Ground state of a quantum tree with four Dirichlet ends

The wires are CF, EH, AO, HO of length 1; AC, DG, HI of length 2; AB, CD, CE, DO, EO of length 4. On each, the Hamiltonian is −d²/dx². At an end marked O, ψ = 0. At the vertices A to I, ψ is continuous and its outgoing slopes add up to zero. Bound the lowest level λ₁.

Bounds are rounded outwards (lower ones down, upper ones up), and the tabulated energies are rounded up. Gaps come from the printed bounds.

The total length is 30, and cutting AB, CF, DG or HI would isolate a part from O, so rearrangement onto an interval with one free end gives λ₁ ≥ π²/3600 ≥ 0.00274.

The torsion function w solves −w″ = 1. Its vertex values, named after the vertices, obey Σ(own − neighbour's)/ℓ = Σℓ/2, summed over a vertex's wires, of lengths ℓ:

7A − B − 2C = 14
−A + B = 8
−2A + 8C − D − E − 4F = 22
−C + 4D − 2G = 20
−C + 6E − 4H = 18
−2C + 2F = 1
−D + G = 2
−2E + 5H − I = 4
−H + I = 2

So (A, B, C, D, E, F, G, H, I) = (622, 1118, 1184, 1336, 668, 1215, 1460, 427, 551)/62.

wire | ℓ | w, with x from the first end | maximum | ∫w | ∫w²
AB | 4 | 311/31 + 4x − x²/2 | 559/31 at B | 61.46 | 967.16
AC | 2 | 311/31 + 343x/62 − x²/2 | 592/31 at C | 29.80 | 457.63
CD | 4 | 592/31 + 81x/31 − x²/2 | 22.51 at x = 81/31 | 86.62 | 1879.34
CE | 4 | 592/31 − 5x/62 − x²/2 | 592/31 at C | 65.08 | 1083.21
CF | 1 | 592/31 + x − x²/2 | 19.60 at F | 19.43 | 377.55
DG | 2 | 668/31 + 2x − x²/2 | 730/31 at G | 45.76 | 1047.86
EH | 1 | 334/31 − 105x/31 − x²/2 | 334/31 at E | 8.91 | 80.72
HI | 2 | 427/62 + 2x − x²/2 | 8.887 at I | 16.44 | 135.86
AO | 1 | 311/31 − 591x/62 − x²/2 | 311/31 at A | 5.10 | 34.39
DO | 4 | 668/31 − 105x/31 − x²/2 | 668/31 at D | 48.43 | 742.57
EO | 4 | 334/31 − 43x/62 − x²/2 | 334/31 at E | 26.88 | 220.77
HO | 1 | 427/62 − 198x/31 − x²/2 | 6.887 at H | 3.53 | 16.39

For a positive function, the least value of −w″/w is a lower bound (Barta), so λ₁ ≥ 1/max w ≥ 0.04246. As a trial state, w gives λ₁ ≤ ∫w/∫w² ≈ 417.4/7043, at most 0.05927.

Grounding one more vertex (ψ = 0 there) gives a lowest level of at most λ₂. The new torsion function peaks at 266/13 for A, 22.59 for B, 14 for C, 581/37 for D, 368/17 for E, 17.59 for F, 283/17 for G, 363/16 for H and 23.24 for I. With C grounded it has A = 11/3, B = 35/3, D = 12, E = 6, F = 1/2, G = 14, H = 9/2, I = 13/2 and peaks at G, so Barta gives λ₂ ≥ 0.0714.

With more digits, the energy of w is 417.444/7043.46 ≈ 0.059267, and its variance is 30/7043.46 − 0.059267² ≈ 0.0007467. Temple's bound is 0.059267 − 0.0007467/(0.0714 − 0.059267), which leaves nothing. Each further step solves −v″ = w and replaces w by v. The table gives its energy and variance, and Temple's bound both with λ₂ ≥ 0.0714 and with λ₂ ≥ 0.107, which an exact count of levels proves.

step | upper | variance | lower, with 0.0714 | with 0.107 | smaller gap/upper | time so far
1 | 0.05927 | 0.0007467 | no bound | 0.04362 | 26% | <1 ms
2 | 0.05671 | 3.42×10⁻⁵ | 0.05438 | 0.05602 | 1.2% | 2 ms
3 | 0.0563926 | 5.143×10⁻⁶ | 0.05604 | 0.05629 | 0.18% | 3 ms
4 | 0.0563347 | 1.02×10⁻⁶ | 0.056266 | 0.056314 | 0.037% | 5 ms